Which solvable potential comes closest to the attractive Hellmann potential?

In the continuum in three dimensions, H = −½∇² + V(r) in atomic units, with V(r) = −(1 + 0.5e^(−5r))/r. With n radial nodes, bound the levels (n = 0, ℓ = 0), (n = 0, ℓ = 1), (n = 1, ℓ = 1) and (n = 2, ℓ = 0) by pointwise comparison with solvable potentials. Errors, in brackets, are relative to the binding energy.

Bounds are rounded outwards (lower ones down, upper ones up). Errors and the gap come from the printed numbers.

Let U be V plus the centrifugal term. If U − W ≥ c everywhere, min–max puts each level above c plus W's level, and U − W ≤ c puts it below. Each c is proved in interval arithmetic, for rounded parameters. Only some of the forms tried are listed. On each side the last is the best, leaving aside any that barely improves on a simpler one. Errors are measured from the middle of the node count's interval.

For n = 0, ℓ = 0, U = −(1 + 0.5e^(−5r))/r, and a validated node count gives −0.5479 < E < −0.5478.
- The Kratzer form, W = ½[s(s − 1)/r² − b/r], has the level ½[−b²/(2n + 2s)²]. With s = 0.89 and b = 1.89: W = −0.04895/r² − 0.945/r and U − W ≥ −0.0155, tightest at r ≈ 0.28 and 1.8. Adding ½[−(1.89/1.78)²] ≈ −0.5637 gives E ≥ −0.580 (5.9%).
- The oscillator form, W = ½[s(s − 1)/r² + b²r²], has the level ½[b(4n + 2s + 1)]. With s = 1 and b = 0.29: W = 0.04205r² and U − W ≤ −0.6571, tightest at r ≈ 2.3. Adding ½[0.29·3] ≈ 0.4350 gives E ≤ −0.222 (59%).
- Coulomb, with s = 1 and b = 2.04: W = −1.02/r and U − W ≤ 0.0167, tightest at r ≈ 1.0. Adding ½[−(2.04/2)²] ≈ −0.5202 gives E ≤ −0.503 (8.2%).
- From above, the search found no gain from moving s away from 1 in the Coulomb and oscillator forms.
The gap is 14%. This is how far the two best curves lie from U:
r | 0.25 | 0.59 | 1.2 | 2.2 | 3.5
probability inside r | 2% | 15% | 49% | 85% | 98%
Kratzer, below | 0.0057 | 0.0185 | 0.0026 | 0.0006 | 0.0038
Coulomb, above | 0.5097 | 0.0272 | 0.0011 | 0.0076 | 0.0110

For n = 0, ℓ = 1, U = −(1 + 0.5e^(−5r))/r + 1/r², and a validated node count gives −0.1250981 < E < −0.1250980.
- Kratzer, with s = 1.97 and b = 1.96: W = 0.95545/r² − 0.98/r and U − W ≥ −0.002245, tightest at r ≈ 4.5. Adding ½[−(1.96/3.94)²] ≈ −0.123734 gives E ≥ −0.12598 (0.71%).
- Oscillator, with s = 2 and b = 0.064: W = 1/r² + 0.002048r² and U − W ≤ −0.24, tightest at r ≈ 6.2. Adding ½[0.064·5] ≈ 0.1600 gives E ≤ −0.080 (36%).
- Coulomb, with s = 2 and b = 2: W = 1/r² − 1/r and U − W ≤ 0, tightest at r = ∞. Adding ½[−(2/4)²] ≈ −0.1250000 gives E ≤ −0.125000 (0.078%).

For n = 1, ℓ = 1, U = −(1 + 0.5e^(−5r))/r + 1/r², and a validated node count gives −0.0555895 < E < −0.0555894.
- Kratzer, with s = 1.97 and b = 1.98: W = 0.95545/r² − 0.99/r and U − W ≥ −0.000562, tightest at r ≈ 8.9. Adding ½[−(1.98/5.94)²] ≈ −0.055556 gives E ≥ −0.05612 (0.95%).
- Oscillator, with s = 2 and b = 0.011: W = 1/r² + 0.0000605r² and U − W ≤ −0.07419, tightest at r ≈ 20. Adding ½[0.011·9] ≈ 0.04950 gives E ≤ −0.0246 (56%).
- Coulomb, with s = 2 and b = 2: W = 1/r² − 1/r and U − W ≤ 0, tightest at r = ∞. Adding ½[−(2/6)²] ≈ −0.0555556 gives E ≤ −0.055555 (0.062%).

For n = 2, ℓ = 0, U = −(1 + 0.5e^(−5r))/r, and a validated node count gives −0.05716 < E < −0.05715.
- Kratzer, with s = 0.91 and b = 1.98: W = −0.04095/r² − 0.99/r and U − W ≥ −0.00062, tightest at r ≈ 8.2. Adding ½[−(1.98/5.82)²] ≈ −0.05787 gives E ≥ −0.0585 (2.4%).
- Coulomb, with s = 1 and b = 2: W = −1/r and U − W ≤ 0, tightest at r = ∞. Adding ½[−(2/6)²] ≈ −0.05556 gives E ≤ −0.0555 (2.9%).

By these comparisons, the step from (n = 0, ℓ = 1) up to (n = 2, ℓ = 0) is between 0.0665 and 0.0705, which proves their order.